Handy–Bessis bounds for the potential 5/r − r + 2r² (two dimensions, ℓ = 1)

A particle in two dimensions has H = p² + V(r), with V = 5/r − r + 2r² and ħ = 2m = 1. Its angular momentum is ℓ = 1. Bound the lowest level of this sector, E₀.

Bounds, including derived ones, are rounded outwards (lower ones down, upper ones up). Widths and widening factors come from the printed numbers, and keep two significant digits.

The reduced radial function u obeys −u″ + Uu = Eu, with U = 0.75r⁻² + 5r⁻¹ − r + 2r², and vanishes at the origin like r^(3/2). The lowest state has no node, so μₜ = ∫rᵗ Gu dr, with G = r^(3/2), are the moments of a positive measure. For a test function Gh, (H − E)Gh = GR with
  R = −h″ − 3r⁻¹h′ + (2r² − r + 5r⁻¹ − E)h.
At E = E₀, ∫GRu dr = 0. Taking h = rᵗ gives
  2μₜ₊₂ − μₜ₊₁ − Eμₜ + 5μₜ₋₁ − t(t + 2)μₜ₋₂ = 0
With μ₀ = 1, in terms of E, μ₁ and μ₋₁,
  μ₂ = 0.5E + 0.5μ₁ − 2.5μ₋₁
  μ₃ = −2.5 + 0.25E + 0.25μ₁ + 0.5Eμ₁ + 0.25μ₋₁
  μ₄ = 2.75 + 0.125E + 0.25E² − 2.375μ₁ + 0.5Eμ₁ + 0.125μ₋₁ − 1.25Eμ₋₁
  μ₅ = (22 − 39E + 4E² + 81μ₁ + 6Eμ₁ + 4E²μ₁ + 101μ₋₁ − 8Eμ₋₁)/16

Their Hankel matrix must be positive, also when weighted by r⁻¹. For instance,
  μ₂ − μ₁² = 0.5E + 0.5μ₁ − 2.5μ₋₁ − μ₁² ≥ 0
  μ₁μ₃ − μ₂² = −0.25E² − 2.5μ₁ − 0.25Eμ₁ + 2.5Eμ₋₁ + 0.5Eμ₁² + 2.75μ₁μ₋₁ − 6.25μ₋₁² ≥ 0
Where that fails, some h has R > 0, which the integral above forbids at E₀. At E = 7.4,
  h = r² − 6r + 9.6
  h′ = 2r − 6
  h″ = 2
  R = 2r⁴ − 13r³ + 17.8r² + 39.8r − 109.04 + 66r⁻¹
R is positive for r > 0, with minimum 0.68 at r ≈ 1.34. As h > 0 too, the local energy E + R/h exceeds E, and E₀ > 7.4 (Barta).
At E = 10,
  h = r⁴ − 9r³ + 27r² − 26r − 2.3
  h′ = 4r³ − 27r² + 54r − 26
  h″ = 12r² − 54r + 54
  R = 2r⁶ − 19r⁵ + 53r⁴ + 16r³ − 317.6r² + 532.3r − 323 + 66.5r⁻¹
R is positive for r > 0, with minimum 0.35 at r ≈ 2.08. Here h changes sign at r ≈ 2.54. Kept only where h < 0, so that hR < 0, the test function is a trial state of energy below E, so E₀ < 10.
The table has the best bounds found as more moments are used, each with an exactly checked h. Diagonalization guides the search for E. The interval's width is relative to the first excitation energy in this sector, E₁ − E₀ ≈ 4.95.

moments up to | matrix size | E₀ | width | seconds
r² | 2 | ≥ 5.8 | — | 0.02
r⁴ | 3 | ≥ 7.8 | — | 0.03
r⁶ | 4 | [7.8, 9.6] | 0.36 | 0.03
r⁸ | 5 | [8.65, 9.35] | 0.14 | 0.02
r¹⁰ | 6 | [8.81, 8.97] | 0.032 | 0.03
r¹² | 7 | [8.850, 8.880] | 0.0061 | 0.04
r¹⁴ | 8 | [8.8710, 8.880] | 0.0018 | 0.05
r¹⁶ | 9 | [8.8720, 8.8736] | 3.2×10⁻⁴ | 0.07
r²⁰ | 11 | [8.872878, 8.872932] | 1.1×10⁻⁵ | 0.1
r²⁴ | 13 | [8.8728856, 8.8728871] | 3.0×10⁻⁷ | 0.2

With moments up to r¹⁰: leaving out the matrix weighted by r⁻¹ widens the interval to [0.08, 20.1], by a factor of 130. Any positive factor may multiply both the measure and the test function, which changes the recursion. With moments up to r¹⁰, and factors scaled to the diagonalized state's size:

factor | E₀ | width
exp(−0.6r) | [8.80, 8.890] | 0.018
exp(−1.4r) | [8.859, 8.919] | 0.012
exp(−4r) | [8.854, 8.903] | 0.0099
exp(−0.2r²) | [8.854, 8.8757] | 0.0044
exp(−0.5r²) | [8.872869, 8.87323] | 7.3×10⁻⁵
exp(−r²) | ≤ 8.8771 | —

With the factor exp(−0.5r²),
  R = −h″ + (2r − 3r⁻¹)h′ + (r² − r + 4 + 5r⁻¹ − E)h
  μₜ₊₂ − μₜ₊₁ + [2(t + 2) − E]μₜ + 5μₜ₋₁ − t(t + 2)μₜ₋₂ = 0
At E = 8.86,
  h = r⁴ − 7r³ + 10r² + 10r + 9.6
  h′ = 4r³ − 21r² + 20r + 10
  h″ = 12r² − 42r + 20
  R = r⁶ − 8r⁵ + 20.14r⁴ − 2.98r³ − 68r² + 116.8r − 76.656 + 18r⁻¹
R is positive for r > 0, with minimum 0.068 at r ≈ 1.59. Also h > 0, so E₀ > 8.86.
At E = 9,
  h = r⁴ + 1000r³ − 1000r² − 6000r − 2970
  h′ = 4r³ + 3000r² − 2000r − 6000
  h″ = 12r² + 6000r − 2000
  R = r⁶ + 999r⁵ − 1997r⁴ − 3995r³ + 9006r² + 970r − 7150 + 3150r⁻¹
R is positive for r > 0, with minimum 170 at r ≈ 1.83. Here h changes sign at r ≈ 3.17, so E₀ < 9.

moments up to | E₀ with this factor | width | seconds
r² | ≥ 8.0 | — | 0.02
r⁴ | [8.3, 9.06] | 0.15 | 0.02
r⁶ | [8.863, 8.95] | 0.018 | 0.03
r⁸ | [8.867, 8.87328] | 0.0013 | 0.04
r¹⁰ | [8.872869, 8.87323] | 7.3×10⁻⁵ | 0.04
r¹² | [8.872869, 8.8728876] | 3.8×10⁻⁶ | 0.05
r¹⁴ | [8.87288628, 8.8728872] | 1.9×10⁻⁷ | 0.06

Together, these bounds put E₀ in [8.87288628, 8.8728871]. E₀ is concave in the coefficient of r² in V, with slope ⟨r²⟩. The same method gives E₀ ≥ 8.6417445 at 1.9 and E₀ ≥ 9.0966151 at 2.1. The chords to E₀ ≤ 8.8728871 at 2 put ⟨r²⟩ in [2.237, 2.312], and diagonalization gives 2.273.

Let E* be the lowest level for ℓ = 2. With test functions r^(5/2) exp(−0.5r²) h,
  R = −h″ + (2r − 5r⁻¹)h′ + (r² − r + 6 + 5r⁻¹ − E)h
  μₜ₊₂ − μₜ₊₁ + [2(t + 3) − E]μₜ + 5μₜ₋₁ − t(t + 4)μₜ₋₂ = 0
  μ₂ = −6 + E + μ₁ − 5μ₋₁
  μ₃ = −11 + E − 7μ₁ + Eμ₁
  μ₄ = 61 − 15E + E² − 22μ₁ + 2Eμ₁ + 50μ₋₁ − 5Eμ₋₁
At E = 10.586,
  h = r⁴ − 5.8r³ + 4r² + 14.5r + 17.34
  h′ = 4r³ − 17.4r² + 8r + 14.5
  h″ = 12r² − 34.8r + 8
  R = r⁶ − 6.8r⁵ + 13.214r⁴ + 7.2988r³ − 60.504r² + 86.963r − 55.02124 + 14.2r⁻¹
R is positive for r > 0, with minimum 0.029 at r ≈ 1.42. Also h > 0, so E* > 10.586.
At E = 10.7,
  h = r² − 3.05r − 1.3
  h′ = 2r − 3.05
  h″ = 2
  R = r⁴ − 4.05r³ + 1.05r² + 14.535r − 21.14 + 8.75r⁻¹
R is positive for r > 0, with minimum 0.10 at r ≈ 2.01. Here h changes sign at r ≈ 3.43, so E* < 10.7.
Moments up to r¹⁴ put E* in [10.59619032, 10.59619077], and E* − E₀ in [1.72330322, 1.72330449].